A particle in a floor plan of ten rectangles

A · B C D ·
E F G H I J

The columns are 2, 2, 1, 4, 3 and 1 wide, and the rows, from the top, 2 and 2 high. Bound the lowest eigenvalue λ of the continuum −∇² in the lettered region, with ψ = 0 on its walls. How is the kinetic energy shared between the directions?

Bounds, including the ranges in percent, are rounded outwards (lower ones down, upper ones up). Gaps and those ranges come from the printed bounds.

Enlarging the region lowers λ, so the enclosing 13×4 box gives λ ≥ π²(1/169 + 1/16) ≥ 0.6752. Rounding it into a disc of the same area 46 also lowers it (Faber–Krahn), so λ ≥ 2.4048²π/46 ≥ 0.3949. Along a wall-to-wall chord of length ℓ, the kinetic energy is at least π²/ℓ² per unit probability. Summed over the axis-parallel chords through a point, 1/ℓ² is 1/169 + 1/16 = 185/2704 in E, G, H and I; 1/64 + 1/16 = 5/64 in B, C and D; 1/169 + 1/4 = 173/676 in F and J; 1/16 + 1/4 = 5/16 in A. So λ ≥ 185π²/2704 ≥ 0.6752.

The inscribed 8×4 rectangle BCDGHI gives λ ≤ 5π²/64 ≤ 0.7711. A better trial state mixes the normalized ground states of two rectangles, each extended by zero: u₁ on BCDGHI (8×4, level 0.7711) and u₂ on EFGHIJ (13×2, level 2.526). Where they overlap, (∫uᵢuⱼ, ∫∇uᵢ·∇uⱼ) is (0.512, 0.347) for u₁u₂. These are rounded to the safe side, and ψ = 100u₁ + 3u₂ has ∫ψ² ≥ 10316.2 and ∫|∇ψ|² ≤ 7941.934, so λ ≤ 0.7699.

Hersch's method gives each shared edge its own number p, and adds p∫ψ² over that edge to the energy on one side and −p∫ψ² on the other, which changes nothing in total. Each rectangle then separates into intervals with these Robin coefficients at their ends (∞ at walls), and λ is at least the lowest rectangle's level. The table gives each interval's two coefficients and its ground state, with rounded constants and coordinates measured within the rectangle, and adds up the exact levels, each rounded down.

rectangle | x ends: ground state | y ends: ground state | level ≥
A | (∞, ∞): sin(πx/2) | (−1.323, ∞): sinh(1.31(2−y)) | 2.4674 − 1.7135 = 0.7539
B | (∞, −0.805): sin(0.750x) | (−0.367, ∞): sin(0.435(2−y)) | 0.5626 + 0.1892 = 0.7518
C | (0.805, 0.134): sin(0.371x + 0.43) | (−0.003, ∞): sin(0.783(2−y)) | 0.1378 + 0.6138 = 0.7516
D | (−0.134, ∞): sin(0.421(3−x)) | (−0.041, ∞): sin(0.758(2−y)) | 0.1771 + 0.5751 = 0.7522
E | (∞, −0.894): sinh(0.832x) | (∞, 1.323): sin(1.20y) | −0.6925 + 1.4448 = 0.7523
F | (0.894, −1.307): cosh(1.31x + 0.83) | (∞, ∞): sin(πy/2) | −1.7152 + 2.4674 = 0.7522
G | (1.307, −0.662): sinh(0.426x + 0.34) | (∞, 0.367): sin(0.967y) | −0.1817 + 0.9346 = 0.7529
H | (0.662, 0.148): sin(0.364x + 0.50) | (∞, 0.003): sin(0.787y) | 0.1322 + 0.6198 = 0.7520
I | (−0.148, 1.515): sin(0.307(3−x) + 0.20) | (∞, 0.041): sin(0.811y) | 0.0944 + 0.6571 = 0.7515
J | (−1.515, ∞): sinh(1.31(1−x)) | (∞, ∞): sin(πy/2) | −1.7135 + 2.4674 = 0.7539

Hence λ ≥ 0.7515, set by I. Subdividing tightens this. Each row below uses the optimal p on its grid for the lower bound, and Rayleigh–Ritz with piecewise biquadratic functions for the upper one. Graded parts grow as 1:3:5:… from both ends.

parts per side | numbers p | functions | lower | upper | gap/upper | time
1 | 11 | 23 | 0.7519 | 0.7652 | 1.7% | 7 ms
2 equal | 62 | 125 | 0.7542 | 0.7593 | 0.67% | 20 ms
4 equal | 284 | 569 | 0.7562 | 0.7586 | 0.32% | 30 ms
8 equal | 1208 | 2417 | 0.7572 | 0.7584 | 0.16% | 0.1 s
8 graded | 1208 | 2417 | 0.75775 | 0.75824 | 0.065% | 0.1 s
16 graded | 4976 | 9953 | 0.75807 | 0.75822 | 0.020% | 0.6 s

The certificate's 0.7515 closes 92% of the gap between the chords' 0.6752 and the upper bound 0.75822.

Let T be the ground state's kinetic energy along the x axis. Multiplying that term by t is the same as dividing lengths along the axis by √t, and the new level is at most 0.75822 + (t − 1)T.

t | lower | upper | hence
0.25 | 0.65367 | 0.65373 | T ≤ 0.140
0.64 | 0.70869 | 0.70884 | T ≤ 0.138
0.81 | 0.73211 | 0.73230 | T ≤ 0.138
1.21 | 0.78624 | 0.78654 | T ≥ 0.133
1.44 | 0.81684 | 0.81720 | T ≥ 0.133
4 | 1.1390 | 1.1402 | T ≥ 0.126

With 0.75807 ≤ λ ≤ 0.75822, T is 17% to 19% of λ along x (the best trial state has 17.9%).